Band bottom of a hexagonal array of dots and antidots with plane group p3

A particle in the infinite continuum has H = −∇²/(4π²) + V. The cell is spanned by two unit vectors 120° apart. With centres in fractional coordinates, V = −8 in a disc of radius 0.19 centred at (0, 0); V = 8 in discs of radius 0.15 centred at (0.1, 13/30), (1/3, 0.9) and (17/30, 2/3); and V = 0 elsewhere. Bound its least energy E₀.

Bounds are rounded outwards (lower ones down, upper ones up), and each term in a sum's upper bound is rounded up. Percentage widths come from the printed numbers.

The discs fill f = π×0.19²/(√3/2) ≈ 0.130956 and 3×π×0.15²/(√3/2) ≈ 0.244863 of the cell. So ⟨V⟩ ≈ 0.9113, its variance is σ² ≈ 23.22, and −8 ≤ E₀ ≤ 0.92. Wave vectors are listed in the reciprocal basis, so exp(2πi G·r) is periodic for integers G = (h, j), and |G|² = (4/3)[h² + hj + j²]. The ground state is periodic, and every wave but the constant has kinetic energy t = |G|² ≥ 4/3. Temple's bound fails, since 4/3 − 8 doesn't exceed ⟨V⟩. Capping all those t at 4/3 lowers H to 4/3 + V minus 4/3 times the projector on the constant. So E is a lower bound if 4/3 + V − E is positive, with harmonic mean at least 4/3. At E = −6.87 that mean is 1/(0.130956/(4/3 − 1.13) + 0.244863/(4/3 + 14.87) + 0.624181/(4/3 + 6.87)) ≈ 1.360.

The Fourier coefficients are V(G) = Σ V f F S, where F = 2J₁(x)/x at x = 2π|G| × radius, and S is the mean of exp(−2πi G·r) over the centres. Let w sum |V(G)|² over a set of equivalent G, so that by Parseval the w total σ². Off the constant, H ≥ t − 8, so by the Schur complement any E below −20/3 with Σ w/(t − 8 − E) ≤ ⟨V⟩ − E is a lower bound. Try E = −8.13, with F and w calculated from unrounded values:

G | count | t | x | F | S | w | w/(t + 0.13) ≤
(1, 0) | 6 | 4/3 | 1.38, 1.09 | 0.781, 0.859 | 1, −0.202 − 0.349i | 10.0999 | 6.902
(1, 1) | 6 | 4 | 2.39, 1.88 | 0.438, 0.617 | 1, −0.256 − 0.594i | 6.634 | 1.607
(2, 0) | 6 | 16/3 | 2.76, 2.18 | 0.307, 0.514 | 1, 0.159 − 0.276i | 0.620 | 0.114
(1, 2) | 6 | 28/3 | 3.65, 2.88 | 0.042, 0.266 | 1, 0.819 + 0.018i | 0.880 | 0.093
(2, 1) | 6 | 28/3 | 3.65, 2.88 | 0.042, 0.266 | 1, −0.425 + 0.700i | 1.218 | 0.129
(3, 0) | 6 | 12 | 4.14, 3.26 | −0.056, 0.144 | 1, 0.127 | 0.0538 | 0.005
(2, 2) | 6 | 16 | 4.78, 3.77 | −0.123, 0.013 | 1, −0.348 − 0.274i | 0.0866 | 0.006
(1, 3) | 6 | 52/3 | 4.97, 3.92 | −0.130, −0.019 | 1, −0.248 − 0.130i | 0.128 | 0.008
(3, 1) | 6 | 52/3 | 4.97, 3.92 | −0.130, −0.019 | 1, 0.012 + 0.280i | 0.112 | 0.007

The remaining 3.39, or 15% of σ², has t ≥ 64/3 and adds at most 0.158. The total, 9.029, is under ⟨V⟩ − E ≥ 9.041, so E₀ ≥ −8.13, which is worse than −6.87, and even than min V.

Now keep all waves below t = Λ, and write [g] for a function's matrix in them. Schur's bound subtracts ([V²] − [V]²)/(Λ − 8 − E) from [V]. Capping the kinetic energy at Λ replaces [V] by [1/(Λ + V − E)]⁻¹ − Λ + E, since a positive g is at least [1/g]⁻¹. Either way, E is a lower bound if t plus that matrix has no eigenvalue below E.

waves | Λ | Ritz (upper) | Schur | capped | width/(⟨V⟩ − E₀) | time
1 | 4/3 | 0.92 | −9.01 | −6.87 | 119% | 6 ms
7 | 4 | −3.56 | −8.46 | −6.07 | 38% | 4 ms
19 | 28/3 | −5.42 | −6.14 | −5.78 | 5.5% | 4 ms
73 | 28 | −5.611 | −5.672 | −5.660 | 0.75% | 12 ms
199 | 76 | −5.625 | −5.638 | −5.637 | 0.18% | 93 ms
595 | 676/3 | −5.6284 | −5.6309 | −5.6309 | 0.038% | 1.8 s

So −5.6309 ≤ E₀ ≤ −5.6284. From 73 waves on, the width falls about as Λ^−1.4. The Ritz state has kinetic energy 1.8, and 93% and 0.18% of its weight in the two sets of discs, which fill 13% and 24%.

Second-order perturbation theory has Σw/t ≈ 7.575 + 1.659 + 0.116 + 0.094 + 0.131 + 0.004 + 0.005 + 0.007 + 0.006, plus at most 0.159. Its energy, in [−8.85, −8.68], is provably too low.

At other strengths:

V scaled by | ⟨V⟩ | capped, one wave | E₀ from 199 waves
−1 | −0.91 | −7.04 | [−4.949, −4.927]
0.25 | 0.23 | −0.98 | [−0.547, −0.545]
1 | 0.91 | −6.87 | [−5.637, −5.625]
4 | 3.65 | −30.85 | [−28.973, −28.914]